Rydberg blockade on an 8×2 array, at detuning Δ = 2

16 atoms sit on a square grid of spacing 1:
  1  2
  3  4
  5  6
  7  8
  9 10
 11 12
 13 14
 15 16
A radius of 1.2 blockades 22 pairs: 1–2, 1–3, 2–4, 3–4, 3–5, 4–6, 5–6, 5–7, 6–8, 7–8, 7–9, 8–10, 9–10, 9–11, 10–12, 11–12, 11–13, 12–14, 13–14, 13–15, 14–16, 15–16. No such pair may be doubly excited. In units of half the Rabi frequency, H = −Σ σˣᵢ − Δk on the allowed configurations, where k counts excited atoms and Δ = 2. Bound the lowest energy E₀.

Bounds, including those on Hψ/ψ, ⟨k⟩ and the cliques' levels, are rounded outwards (lower ones down, upper ones up). Widths come from the printed bounds.

Keeping the blockade only inside the cliques {1,3}, {2,4}, {5,7}, {6,8}, {9,10}, {11,12}, {13,15}, {14,16} enlarges the space, which can only lower the energy. Each clique is then a superatom whose drive grows as √size, with lowest level −(2 + √(4 + 4×2))/2 > −2.733, so E₀ ≥ −8×2.733 = −21.864.

Off-diagonal elements are ≤ 0, so E₀ ≥ min Hψ/ψ for any ψ > 0 (Barta). The N(k) configurations with k excitations leave at most F(k) atoms free to be excited. Take ψ = 1.36ᵏ. Then Hψ/ψ (last column) is lowest for an excited set that leaves the most free:
k | N | such a set | its free atoms | F | −k/1.36 − 2k − 1.36F ≥
0 | 1 | {} | {1…16} | 16 | −21.76
1 | 16 | {1} | {4…16} | 13 | −20.42
2 | 98 | {1,4} | {5,7…16} | 11 | −20.44
3 | 292 | {1,4,5} | {8…16} | 9 | −20.45
4 | 450 | {1,4,5,8} | {9,11…16} | 7 | −20.47
5 | 360 | {1,4,5,8,9} | {12…16} | 5 | −20.48
6 | 146 | {1,4,5,8,9,12} | {13,15,16} | 3 | −20.5
7 | 28 | {1,4,5,8,9,12,13} | {16} | 1 | −20.51
8 | 2 | {1,4,5,8,9,12,13,16} | {} | 0 | −21.89
So this ψ gives E₀ ≥ −21.89. From above, ψ = 2.9ᵏ weights the rows by N×8.41ᵏ, mostly k = 4 (1.1%), k = 5 (7.5%), k = 6 (25.5%), k = 7 (41.1%) and k = 8 (24.7%). The unrounded weights give ⟨k⟩ ≥ 6.805, so E₀ ≤ −(2 + 2/2.9)⟨k⟩ ≤ −18.30.

Now let ψ be any function of k. Barta gives E₀ ≥ −20.61 if every ratio r(k) = ψ(k+1)/ψ(k) has F(k)r(k) ≤ 20.61 − 2k − k/r(k−1). Rounding each down:
  r(0) = 20.61/16 → 1.288
  r(1) = (20.61 − 2 − 1/1.288)/13 → 1.371
  r(2) = (20.61 − 4 − 2/1.371)/11 → 1.377
  r(3) = (20.61 − 6 − 3/1.377)/9 → 1.381
  r(4) = (20.61 − 8 − 4/1.381)/7 → 1.387
  r(5) = (20.61 − 10 − 5/1.387)/5 → 1.401
  r(6) = (20.61 − 12 − 6/1.401)/3 → 1.442
  r(7) = (20.61 − 14 − 7/1.442)/1 → 1.755
and finally 20.61 − 16 − 8/1.755 ≈ 0.052 ≥ 0. This is a tridiagonal eigenproblem with squared off-diagonals (k+1)F(k) = 16, 26, 33, 36, 35, 30, 21, 8. Rayleigh's upper bound replaces F(k) by its mean (k+1)N(k+1)/N(k), giving 16, 2²×98/16 ≈ 24.5, 3²×292/98 ≈ 26.8, 4²×450/292 ≈ 24.7, 5²×360/450 ≈ 20.0, 6²×146/360 ≈ 14.6, 7²×28/146 ≈ 9.40, 8²×2/28 ≈ 4.57.

Barta's and Rayleigh's bounds, each optimized separately, with parameters counted after symmetry and widths relative to the 3.3353 that driving provably gains below −16:
  ψ(k), from the two tridiagonal eigenvalues (8 parameters): [−20.6034, −18.3634], 67%
  a factor per excited atom (4 parameters): [−21.8565, −18.3967], 104%
  × a function of k (11 parameters): [−20.3999, −18.4363], 59%
  × a factor per free atom (15 parameters): [−19.5058, −19.0433], 14%
  × pair factors at distance 2 in the blockade graph (21 parameters): [−19.4508, −19.1240], 9.8%
  eigenvector (all 1393 configurations): [−19.3354, −19.3353]

Elsewhere ψ(k) gives [−3.48, −3.35] at Δ = −4, [−10.62, −8.92] at Δ = 0 and [−160.41, −160.22] at Δ = 20. For large Δ the ends approach −8Δ − 8/Δ and −8Δ − 4.57/Δ.